12 bosons with linear forces in 2D

In the 2D continuum (ħ = 1), 12 bosons have H = Σ pᵢ²/2 + Σ rᵢⱼ, with 66 pairs. Bound the lowest energy E at zero total momentum.

Final and intermediate bounds are rounded outwards (lower ones down, upper ones up), with their coefficients rounded in the safe direction. Gaps come from the printed numbers.

1. Hall and Post's identity. At zero total momentum Σ pᵢ² = Σ (pᵢ − pⱼ)²/12, so H is 1/6 of a sum over pairs of h = −∇² + 6r.

2. A Coulomb envelope. Positive powers of r are convex in 1/r, so they lie above their tangents, and −∇² − g/r ≥ −g²/(2ℓ + 1)² at angular momentum ℓ.
Touching at r = 0.44, h ≥ −∇² + 5.28 − 1.1616/r ≥ 5.28 − 1.1616²/1 ≥ 3.930.
So E ≥ 11·3.930 = 43.23.

3. Local energies. If φu > 0 and Q = r(h − ε)(φu)/φ ≥ 0, then h ≥ ε at that angular momentum, by Barta's inequality. The polynomial u is the series solution of Q = 0, cut off and rounded down.
ε = 4.9, φ = exp(−2r): Q = −ru″ − (1 − 4r)u′ + (2 − 8.9r + 6r²)u.
Then u = 1 + 2r gives Q ≥ 3.1r − 11.8r² + 12r³ ≥ 0, as 11.8² ≤ 4·3.1·12.
ε = 5.4, φ = exp(−3r): Q = −ru″ − (1 − 6r)u′ + (3 − 14.4r + 6r²)u.
Then u = 1 + 3r + 3.15r² gives Q ≥ 10.05r² − 27.36r³ + 18.9r⁴ ≥ 0, as 27.36² ≤ 4·10.05·18.9.
ε = 5.60, φ = exp(−3.5r): Q = −ru″ − (1 − 7r)u′ + (3.5 − 17.85r + 6r²)u.
Then u = 1 + 3.5r + 4.725r² + 2.912r³ gives Q ≥ 0.0045r² + 8.0027r³ − 23.630r⁴ + 17.472r⁵ ≥ 0, as 23.630² ≤ 4·8.0027·17.472.
ε = 5.67, φ = exp(−4.1r): Q = −ru″ − (1 − 8.2r)u′ + (4.1 − 22.48r + 6r²)u.
Then u = 1 + 4.1r + 6.987r² + 6.340r³ + 3.093r⁴ gives Q ≥ 0.002r + 0.0055r² + 0.00224r³ + 13.530r⁴ − 31.491r⁵ + 18.558r⁶ ≥ 0, as 31.491² ≤ 4·13.530·18.558.
The first polynomial gives E ≥ 11·4.9 = 53.9, and the last E ≥ 11·5.67 = 62.37.

4. A trial state. With all 12 in exp(−r²/2), the relative motion has the oscillator energy 11, half of it kinetic, and Σ⟨rᵢⱼ⟩ = 66·√(π/2) ≤ 82.719.

5. The upper bound. Stretching that state by t gives ⟨H⟩ ≤ 11/(2t²) + 82.719t. At t = 0.51, E ≤ 63.34.

Result: 62.37 ≤ E ≤ 63.34. Relative to the trial state's kinetic energy, (11/2)/0.51² ≈ 21.1, the gaps are 95.3% (Coulomb envelope), 44.7% (first polynomial) and 4.6% (last polynomial). The pair's numerical solution, which guided each ε, would give 63.10 (uncertified).